Onsager's lower bound for Sm¹³⁺

Sm¹³⁺ (indium-like samarium) has 49 electrons and a fixed nucleus, with H = Σᵢ(−½∇ᵢ² − 62/rᵢ) + W (continuum, nonrelativistic, atomic units), where W sums 1/rᵢⱼ over 1176 pairs. Bound its lowest energy E by replacing W with a one-electron potential.

Bounds are rounded outwards (lower ones down, upper ones up). Gaps and percentages come from the printed numbers.

The Hartree–Fock determinant [Kr] 4d¹⁰ 4f³ ⁴I° gives E ≤ −9986. Its repulsion, 3273, is a spherical Hartree energy of 3490 less X = 217 for exchange and self-interaction. Dropping W leaves hydrogenic shells with 2, 8, 18 and 21 electrons, so E ≥ −62²(2/2 + 8/8 + 18/18 + 21/32) ≥ −14055.

Smear each electron into a unit cloud ∝ exp(−|x − xᵢ|²/s²). By Newton's theorem two clouds repel by at most 1/rᵢⱼ, and the 49 clouds minus any screening charge σ have positive Coulomb energy, a square that we drop. If σ is a sum of Gaussians with charges q and radii a,

W ≥ Σᵢu(rᵢ) − D,  u(r) = Σq erf(r/√(a² + s²))/r − 1/(√(2π)s),  D = ΣΣqq′/√(π(a² + a′²)).

The electrons are now independent, so E is at least the sum of the 49 lowest levels of −½∇² − 62/r + u, less D. One Gaussian, with q = 39.9, a = 0.21 and s = 0.066, makes u = 39.9 erf(r/√0.048456)/r − 1/(0.066√(2π)) and D = 39.9²/(0.21√(2π)) ≤ 3024.39. Sturm counts bound the levels from below, per electron: 1s² −1724.61, 2s² −296.23, 2p⁶ −292.38, 3s² −72.86, 3p⁶ −67.88, 3d¹⁰ −56.40, 4s² −33.26, 4p⁶ −31.23, 4d¹⁰ −27.15, 4f³ −21.67, so E ≥ −7503.37 − 3024.39 ≥ −10528.

Mean radii run from 0.024 to 0.70, so let each electron take, at each r, the allowed s that makes u largest. Each row refits the parameters (the first four rows start from the later ones), and its gap is measured from −9986.

Gaussians in σ | total charge | allowed widths | E ≥ | gap | gap/X | seconds
1 | 39.9 | 0.066 | −10528 | 542 | 2.50 | 0.4
4 | 48.7 | 0.056 | −10379 | 393 | 1.81 | 0.3
4 | 48.8 | 0.034, 0.11 | −10257 | 271 | 1.25 | 0.6
4 | 49.02 | 0.028, 0.065, 0.17 | −10221 | 235 | 1.08 | 0.6
1 | 38.5 | all | −10414 | 428 | 1.97 | 0.3
2 | 46.7 | all | −10217 | 231 | 1.06 | 0.3
3 | 48.6 | all | −10194 | 208 | 0.959 | 0.8
4 | 48.9 | all | −10192 | 206 | 0.949 | 1

Of the first row's gap, more Gaussians alone remove 27%, free widths alone 21%, and both 62%.

With the single width 0.056, (q, a) = (1.1, 0.057), (5.8, 0.079), (17.5, 0.18), (24.3, 0.55) gives D ≤ 3226.93 and, per electron, the lower bounds 1s² −1694.82, 2s² −283.25, 2p⁶ −275.46, 3s² −72.35, 3p⁶ −67.18, 3d¹⁰ −55.48, 4s² −26.09, 4p⁶ −23.98, 4d¹⁰ −19.82, 5s² −15.32, 4f −14.76, so E ≥ −7151.14 − 3226.93 ≥ −10379.

The last row's (q, a) = (1.8, 0.024), (5.8, 0.069), (16.5, 0.18), (24.8, 0.53) gives D ≤ 3444.23 (the unrounded sum of self-energies near 53.9, 194, 603, 463 and cross terms near 161, 185, 94.9, 560, 304, 825). At a few radii, with one term for each Gaussian and the smeared electron's self-energy last, adding the terms as rounded:

r | best s | u(r) | screened charge 62 − ru
0.01 | 0.016 | 68 + 92 + 103 + 53 − 25 = 291 | 59.1
0.03 | 0.021 | 49 + 86 + 102 + 53 − 19 = 271 | 53.9
0.1 | 0.042 | 17.9 + 53.4 + 91.7 + 52.0 − 9.5 = 205.5 | 41.5
0.3 | 0.10 | 6.0 + 19.3 + 52.8 + 47.0 − 4.0 = 121.1 | 25.7
1 | 0.35 | 1.80 + 5.80 + 16.49 + 24.16 − 1.14 = 47.11 | 14.9

Its lowest levels, beside those of the bare nucleus:

subshell | electrons | −62²/2n² | level ≥ | running sum
1s | 2 | −1922 | −1646.05 | −3292.10
2s | 2 | −481 | −271.12 | −3834.34
2p | 6 | −481 | −259.10 | −5388.94
3s | 2 | −214 | −67.74 | −5524.42
3p | 6 | −214 | −62.24 | −5897.86
3d | 10 | −214 | −51.73 | −6415.16
4s | 2 | −120 | −20.99 | −6457.14
4p | 6 | −120 | −18.78 | −6569.82
4d | 10 | −120 | −14.78 | −6717.62
4f | 3 | −120 | −9.78 | −6746.96

So E ≥ −6746.96 − 3444.23 ≥ −10192, and the gap of 206 is 2.1% of the upper bound's size and 6.3% of the repulsion. Deleting each Gaussian in turn, without refitting, costs 51, 248, 790 and 514.

Evaluating each step in the determinant splits the gap (uncertified):

source | first row | last row
smearing | 231 | 89
square: clouds about their spherical mean | 159 | 113
square: that mean minus σ | 132 | 1
the rest: orbital relaxation, mesh and rounding | 20 | 3

The hole energy, u minus the potential of σ, stands in for exchange. Per electron:

orbital | ⟨r⟩ | s there | exchange | hole energy | ratio
1s | 0.024 | 0.019 | −21.6 | −33.0 | 1.5
2s | 0.10 | 0.042 | −8.68 | −15.2 | 1.8
2p | 0.089 | 0.039 | −8.59 | −16.9 | 2.0
3s | 0.27 | 0.091 | −4.16 | −7.55 | 1.8
3p | 0.26 | 0.088 | −4.01 | −7.91 | 2.0
3d | 0.23 | 0.079 | −3.81 | −8.28 | 2.2
4s | 0.60 | 0.19 | −1.99 | −3.66 | 1.8
4p | 0.62 | 0.20 | −1.84 | −3.63 | 2.0
4d | 0.64 | 0.20 | −1.52 | −3.44 | 2.3
4f | 0.70 | 0.22 | −1.32 | −2.99 | 2.3

Summed over the determinant's electrons, hole energies overshoot exchange by 23, 63, 75 and 38 in shells n = 1, 2, 3 and 4. The gap is 22 times the 4f orbital's binding energy, 9.16, far too coarse for ionization energies.